A quantum dot with 22 nuclei, in a field

An electron spin 1/2 has H = 500 Sᶻ + Σ A S·I (model values, MHz) with 4 × ⁷⁵As (I = 3/2, A = 50), 6 × ⁷⁵As (I = 3/2, A = 15) and 12 × ²⁷Al (I = 5/2, A = 1). Bound the lowest energy E at M = Sᶻ + Σ Iᶻ = −63/2, 1/2 and 45/2.

Bounds are rounded outwards (lower ones down, upper ones up), and the pieces' minima and the coefficients in Hψ/ψ are rounded down. Gains and percentages come from the printed bounds.

A star of bonds has no sign problem, so by Perron–Frobenius each group's total spin K is maximal in the lowest state, K = (6, 9, 30). Give each a piece A S·K + βSᶻ − μm, with m = Sᶻ + Kᶻ. These sum to H − μM if Σβ = 500 + 2μ, and then E ≥ μM + the sum of their minima. Their lower Breit–Rabi levels are −A/4 − μm − ½√(A²(K+½)² + 2Aβm + β²), or AK/2 ± β/2 − μm in the stretched states m = ±(K+½). With μ = 0, β = (384, 116, 0) gives E ≥ −353.191 − 129.590 − 15.500 = −498.281 at every M.

Barta's bound is E ≥ min Hψ/ψ for any ψ > 0, with the off-diagonal elements made negative. View a group as 2K qubits with n up, and take ψ = Π zⁿ. To the diagonal energy, flip-flops add −Σ|A|z(2K − n)/2 with the electron up, and −Σ|A|n/(2z) with it down.

M = −63/2. The basis state Sᶻ = −1/2, Kᶻ = (6, −7, −30) gives E ≤ −(500 + 50×6 − 15×7 − 1×30)/2 = −332.5. With μ = −10 the minima are:
  A = 50, β = 185, at m = 9/2: −12.5 + 45 − ½√(325² + 83250 + 185²) ≥ −203.668
  A = 15, β = 273, at m = −13/2: −3.75 − 65 − ½√(142.5² − 53235 + 273²) ≥ −170.731
  A = 1, β = 22, at m = −61/2 (stretched): 15 − 11 − 305 ≥ −301.000
So E ≥ −203.668 − 170.731 − 301.000 + 315 = −360.399. With z = (1.6, 0.55, 0.024), Hψ/ψ is at least:
  electron up, Σn = 13: −537.47 + 65n₁ + 11.625n₂ + 0.512n₃, least at (0, 0, 13): −530.814
  electron down, Σn = 14: −17.5 − 40.625n₁ − 21.137n₂ − 21.334n₃, least at (12, 0, 2): −547.668
So E ≥ −547.668 by Barta. Diagonalizing 221 states certifies [−354.51, −354.50], with ⟨Kᶻ⟩ ≈ (4.78, −5.85, −29.99).

M = 1/2. The basis state Sᶻ = −1/2, Kᶻ = (6, 9, −14) gives E ≤ −(500 + 50×6 + 15×9 − 1×14)/2 = −460.5. With μ = −0.55 the minima are:
  A = 50, β = 307.9, at m = 11/2: −12.5 + 3.025 − ½√(325² + 169345 + 307.9²) ≥ −313.520
  A = 15, β = 86, at m = 17/2: −3.75 + 4.675 − ½√(142.5² + 21930 + 86²) ≥ −110.467
  A = 1, β = 105, at m = −27/2: −0.25 − 7.425 − ½√(30.5² − 2835 + 105²) ≥ −55.425
So E ≥ −313.520 − 110.467 − 55.425 − 0.275 = −479.687. With z = (1.7, 1.7, 1.8), Hψ/ψ is at least:
  electron up, Σn = 45: −776 + 67.5n₁ + 20.25n₂ + 1.4n₃, least at (0, 0, 45): −713
  electron down, Σn = 46: −17.5 − 39.706n₁ − 11.912n₂ − 0.778n₃, least at (12, 18, 16): −720.836
So E ≥ −720.836 by Barta. Diagonalizing 494 states certifies [−470.2627, −470.2626], with ⟨Kᶻ⟩ ≈ (5.98, 8.98, −13.97).

M = 45/2. The basis state Sᶻ = −1/2, Kᶻ = (6, 9, 8) gives E ≤ −(500 + 50×6 + 15×9 + 1×8)/2 = −471.5. With μ = −0.44 the minima are:
  A = 50, β = 318.12, at m = 11/2: −12.5 + 2.42 − ½√(325² + 174966 + 318.12²) ≥ −319.027
  A = 15, β = 89, at m = 17/2: −3.75 + 3.74 − ½√(142.5² + 22695 + 89²) ≥ −112.840
  A = 1, β = 92, at m = 17/2: −0.25 + 3.74 − ½√(30.5² + 1564 + 92²) ≥ −48.851
So E ≥ −319.027 − 112.840 − 48.851 − 9.9 = −490.618. With z = (1.9, 2.5, 51), Hψ/ψ is at least:
  electron up, Σn = 67: −2420 + 72.5n₁ + 26.25n₂ + 26n₃, least at (0, 7, 60): −676.25
  electron down, Σn = 68: −17.5 − 38.158n₁ − 10.5n₂ − 0.51n₃, least at (12, 18, 38): −683.776
So E ≥ −683.776 by Barta. Diagonalizing 430 states certifies [−481.0915, −481.0914], with ⟨Kᶻ⟩ ≈ (5.98, 8.98, 8.03).

Each bound's distance from the upper end of E's enclosure, relative to that end's gain below the basis state. The last two bounds optimize a log ψ that is quadratic in the n's:
M | gain | pieces | Barta | quadratic, lower | quadratic, upper
−63/2 | 22 | 27% | 878% | −365.61 (51%) | −354.12 (1.7%)
1/2 | 9.7626 | 96.5% | 2567% | −482.37 (124%) | −470.2582 (0.045%)
45/2 | 9.5914 | 99.3% | 2113% | −492.60 (120%) | −481.0868 (0.048%)